The first heavy-hole miniband of a Ge/SiGe superlattice with four layers in 7.5 nm

At zero in-plane momentum, a heavy hole's envelope u(z) has H = −(d/dz) p (d/dz) + V, with p = (38.1/m) meV nm² for a relative mass m. These model layers repeat without end:

layer | material | d (nm) | V (meV) | m
1 | Si0.3Ge0.7 | 1 | 210 | 0.22
2 | Ge | 2.5 | 0 | 0.2
3 | Si0.3Ge0.7 | 1 | 210 | 0.22
4 | Ge | 3 | 0 | 0.2

Enclose miniband 1 for all Bloch vectors, in meV.

All bounds are rounded outwards (lower ones down, upper ones up). Widths, gaps and percentages come from the printed bounds.

A free (Neumann) cut lets u jump, so it can only lower the levels. A hard (Dirichlet) one forces u = 0, and can only raise them. Neither leaves any dependence on the Bloch vector. Cutting all four interfaces leaves boxes with levels V + p(jπ/d)², from j = 0 if free and j = 1 if hard. Here p ≈ 173.2, 190.5, 173.2, 190.5 and pπ²/d² ≈ 1709, 301, 1709, 209. Rounded outwards, the free levels start 0, 0 and the hard ones 209, 301.

Cutting through the middles of layers 1 and 3 leaves two wells.

between layers | lowest free levels ≥ | lowest hard levels ≤
1 and 3 | 50.7 | 153.7
3 and 1 | 42.6, 209.3 | 117.6, 471.4

Sorted, these put miniband 1 in [42.6, 117.6] and miniband 2 above 50.7, which doesn't separate them.

Each level is certified by a count. A layer's solution with end values u and w gives ⟨H − E⟩ = a(u² + w²) − 2buw, where q = √(|E − V|/p), a = pq cot qd and b = pq/sin qd (hyperbolic if E < V). Adding these forms gives an exact Schur complement, a cyclic matrix in which neighbouring interfaces couple by −b (the last by +b if u is antiperiodic). So the levels below E number Σ ⌊qd/π⌋, over layers with E > V, plus that matrix's negative pivots (Wittrick–Williams).

By Floquet theory the bottom of miniband 1 is the first periodic level. At E = 46.1, with p and q unrounded in the later columns:

layer | E − V | q | qd | a | b
1 | −163.9 | 0.9728 | 0.973 | 224.652 | 148.607
2 | 46.1 | 0.4919 | 1.230 | 33.252 | 99.437
3 | −163.9 | 0.9728 | 0.973 | 224.652 | 148.607
4 | 46.1 | 0.4919 | 1.476 | 8.930 | 94.137

From the interface before layer 1, the diagonal is 233.582, 257.904, 257.904, 233.582 and the corner entry −94.137. These rounded entries have pivots 234, 163, 197, 0.17, of the same signs as the exact ones, so the count is 0 + 0 = 0 and the bottom is above 46.1.

The top of miniband 1 is the first antiperiodic level. At E = 70.4:

layer | E − V | q | qd | a | b
1 | −139.6 | 0.8978 | 0.898 | 217.39 | 151.93
2 | 70.4 | 0.6079 | 1.520 | 5.91 | 115.96
3 | −139.6 | 0.8978 | 0.898 | 217.39 | 151.93
4 | 70.4 | 0.6079 | 1.824 | −29.93 | 119.61

From the interface before layer 1, the diagonal is 187.46, 223.30, 223.30, 187.46 and the corner entry 119.61. These rounded entries have pivots 187, 100, 89.1, −0.38, of the same signs as the exact ones, so the count is 0 + 1 = 1 and the top is below 70.4.

Bisecting on the same count gives the levels for each choice of cut:

cut at | bottom ≥ | top ≤ | excess over the last row's width | time
every interface | 0 | 209 | 762% | –
every barrier | 42.6 | 117.6 | 209% | 64 ms
middle of layer 1 only | 45.8 | 74.8 | 20% | 27 ms on average
middle of layer 2 only | 46.11 | 70.35 | none to these digits | –
middle of layer 3 only | 45.8 | 74.8 | 20% | –
middle of layer 4 only | 46.1 | 82.2 | 49% | –
no cut | 46.11 | 70.35 | – | 27 ms

With no cut, the bottom is also at most 46.12 and the top at least 70.34, so the width lies in [24.22, 24.24]. Miniband 2 starts in [82.17, 82.18], so the gap above lies in [11.82, 11.84].